The spin of six strongly repelling electrons on a seven-site cluster with 14 bonds

The seven sites have one orbital each, and the 14 bonds are 1–2–…–7, 1–7, 2–6, 3–5, 3–6, 3–7, 4–6, 4–7 and 5–7. The Hamiltonian is H = −t Σ hᵢⱼ + U Σ nᵢ↑nᵢ↓, where hᵢⱼ = Σσ (c†ᵢσ cⱼσ + h.c.) hops along a bond. Here t = 1, so energies are in units of t.

This finite Hubbard model holds six electrons, and E(S) is its lowest energy with total spin S. Which spin does the ground state have at large U, and from which U on can that be proved?

Each U that suffices for the proof is rounded up, as are bounds marked ≤. Ratios come from the printed numbers.

The one-electron levels are −4.303387, −1, −0.166392, 1 (twice), 1.269333 and 2.200447. The fully polarized state fills the lowest six, for an energy of −2.2004 at any U. There is one hole, and the product of the matrix elements −t is negative around the loop through sites 2, 3 and 6, so Nagaoka's sign condition fails. Let T be the hopping, P project on states with no doubly occupied site, and Q = 1 − P. At U = ∞ only PTP is left.

S | multiplets in P | in Q | lowest of T | lowest of PTP
0 | 35 | 455 | −10.9396 | −2.7747
1 | 63 | 525 | −9.7732 | −2.7414
2 | 35 | 105 | −7.7732 | −2.6339
3 | 7 | 0 | −2.2004 | −2.2004

The singlet wins at U = ∞, and since that state feels no repulsion, its energy E* ≈ −2.7747 is an upper bound at every U. For another spin, let γ be the height of PTP above E*, and κ the depth of T below E*, so that Q(H − E*)Q ≥ U − κ. With B = QTP, the Schur complement shows that this spin lies above E* once U > κ + ‖B(PTP − E*)⁻¹B†‖, and more crudely once U > κ + ‖B‖²/γ. For S = 1 the crude value is about 6.9985 + 23.96/0.0333. Keeping all of QHQ gives the exact U at which the spin passes E*. Each value is rounded up and verified (0.4 s in all), and covers every larger U. S = 3 has no states in Q, and stays above E*.

S | κ | γ | ‖B‖² | U that suffices: crude | with the resolvent | with all of QHQ
1 | 6.9985 | 0.0333 | 23.96 | 727 | 603 | 595
2 | 4.9985 | 0.1408 | 17.43 | 129 | 119 | 114

So the ground state is a singlet for every U ≥ 595. The crude test asks for 1.22 times that, and the resolvent for 1.01 times. The singlet's own energy is lower at finite U, and an upper bound found at one U holds for all smaller U. Using it in place of E* extends the proof a step at a time.

from U | E(0) ≤ | first other spin to reach it | proved down to U
595 | −2.8091 | 1 | 293
293 | −2.8445 | 1 | 193
193 | −2.8807 | 1 | 143
143 | −2.9176 | 1 | 113
113 | −2.9554 | 1 | 92.6
92.6 | −2.9951 | 1 | 78.1
78.1 | −3.0358 | 1 | 67.3
67.3 | −3.0774 | 1 | 59

Together these prove S = 0 for all U ≥ 59, where we stop. Uncertified values of E(S) − E*, for the spins that depend on U, are:

U | S = 0 | S = 1 | S = 2
10 | −1.944 | −1.769 | −1.309
20 | −0.993 | −0.942 | −0.630
50 | −0.406 | −0.364 | −0.175
100 | −0.204 | −0.165 | −0.018
200 | −0.102 | −0.066 | 0.061
500 | −0.041 | −0.006 | 0.109
1000 | −0.020 | 0.014 | 0.125

Other electron numbers N < 7 go the same way.

N | E* | other S | κ | γ | ‖B‖² | U with the resolvent | with all of QHQ
2 | −6.9090 (S = 0) | 1 | −1.6056 | 1.6056 | 0.00 | 0 | 0
3 | −7.3624 (S = 1/2) | 3/2 | −1.8926 | 1.8926 | 0.00 | 0 | 0
4 | −6.8178 (S = 1) | 0 | 3.7890 | 0.1531 | 23.95 | 144 | 136
4 | the same | 2 | −2.3480 | 2.3480 | 0.00 | 0 | 0
5 | −4.9072 (S = 1/2) | 3/2 | 3.8660 | 0.1343 | 19.51 | 144 | 137
5 | the same | 5/2 | −1.4374 | 1.4374 | 0.00 | 0 | 0